A ground-state bootstrap for a spin-½ chain of period two with XZZ, XZ, ZZ and Z terms

Each cell n ∈ ℤ has two spins ½, with Pauli matrices (Xₙ, Yₙ, Zₙ) and (X′ₙ, Y′ₙ, Z′ₙ), and

H = Σₙ [−XₙZ′ₙZₙ₊₁ + 0.5 (X′ₙZₙ₊₁ + Zₙ) − 1.5 ZₙZ′ₙ].

Without a trial state, bound ⟨XₙZ′ₙZₙ₊₁⟩ and the energy per cell, e, in every translation-invariant ground state.

Bounds are rounded outwards (lower ones down, upper ones up). Widths and percentages come from the printed bounds.

A ground state is stationary and no local operator A can lower its energy, so ⟨[H, A]⟩ = 0 and ⟨A†[H, A]⟩ ≥ 0. For example,

[H, Xₙ] = 2i(0.5Yₙ + 0.5X′ₙ₋₁Yₙ − 1.5YₙZ′ₙ − Xₙ₋₁Z′ₙ₋₁Yₙ),
[H, Zₙ] = 2i(YₙZ′ₙZₙ₊₁),
[H, X′ₙ] = 2i(−1.5ZₙY′ₙ − XₙY′ₙZₙ₊₁),
[H, Z′ₙ] = 2i(−0.5Y′ₙZₙ₊₁).

A semidefinite program over locally translation-invariant density matrices on four spins (ordered 1, 1′, 2, …) gives only ⟨XₙZ′ₙZₙ₊₁⟩ ≥ −1. Each line adds one equation, or the real part of one inequality, rescaled and with its strings translated to the origin. It was picked for its gain and brevity, from up to 12 violated ones tried at that step. Its value at the previous optimum and the program's new bound follow. Any last steps that gained almost nothing are left out.
- A = Z₁: ⟨X₁Z′₁Z₂⟩ ≥ 0 (was −1.00), and now ⟨XₙZ′ₙZₙ₊₁⟩ ≥ −0.001.

Starting afresh from e ≤ 2.302:
- A = X₁ − 3iY₁: ⟨5Z₁ + 3X′₁ − 9Z′₁ − 6X₁Z′₁ − 15Z₁Z′₁ + 5X′₁Z₂ − 19X₁Z′₁Z₂⟩ ≤ −3 (was 38.46), and now e ≤ 0.868.
- A = 3X₁ + iY₁: ⟨5Z₁ − 3X′₁ + 9Z′₁ + 6X₁Z′₁ − 15Z₁Z′₁ + 5X′₁Z₂ − 11X₁Z′₁Z₂⟩ ≤ 3 (was 22.61), and now e ≤ 0.382.
- A = Y′₁ − 2iZ′₁: ⟨4Z₁ − 3Z₁Z′₁ + 5X′₁Z₂ − 2X₁Z′₁Z₂⟩ ≤ 0 (was 2.82), and now e ≤ 0.336.
The short conditions tried left ⟨XₙZ′ₙZₙ₊₁⟩ ≤ 1 almost or wholly unchanged.

The state may be averaged over complex conjugation and over the Pauli strings that commute with H, which settles many equations. With the remaining ones that fit the window (for single strings A within it), and the inequalities of all A on k adjacent spins, the bounds are as follows. Widths are those of e, relative to the estimate |e| ≈ 2.28328 from the trial state below.

spins | k | equations | ⟨XₙZ′ₙZₙ₊₁⟩ | e | width / |e| | time
3 | 1 | 3 | −0.001 to 1 | −2.309 to 0.001 | 101% | 0.08 s
4 | 1 | 15 | −0.001 to 1 | −2.302 to 0.001 | 101% | 0.1 s
5 | 3 | 66 | 0.358 to 0.373 | −2.28333 to −2.215 | 3.0% | 3 s

A matrix-product state of bond dimension 16 has ⟨XₙZ′ₙZₙ₊₁⟩ = 0.3614 and proves e ≤ −2.28328. On five spins:

conditions | ⟨XₙZ′ₙZₙ₊₁⟩
equations only | −0.648 to 0.648
equations, k = 1 | −0.001 to 0.647
equations, k = 2 | 0.350 to 0.461
equations, k = 3 | 0.358 to 0.373
e ≤ −2.28328 only | 0.345 to 0.384
equations, k = 3, e ≤ −2.28328 | 0.36129 to 0.36190

The interval from commutators, of width 0.015, is 2.6 times narrower than the one from the trial energy, of width 0.039. On five spins positivity alone gives e ≥ −2.28408, and commutators raise that to −2.28333, closing about 94% of its gap to −2.28328. Without a trial state, the best bounds are 0.358 ≤ ⟨XₙZ′ₙZₙ₊₁⟩ ≤ 0.373 and −2.28333 ≤ e ≤ −2.215. They come from the first table's row for five spins. The programs' certificates are not printed.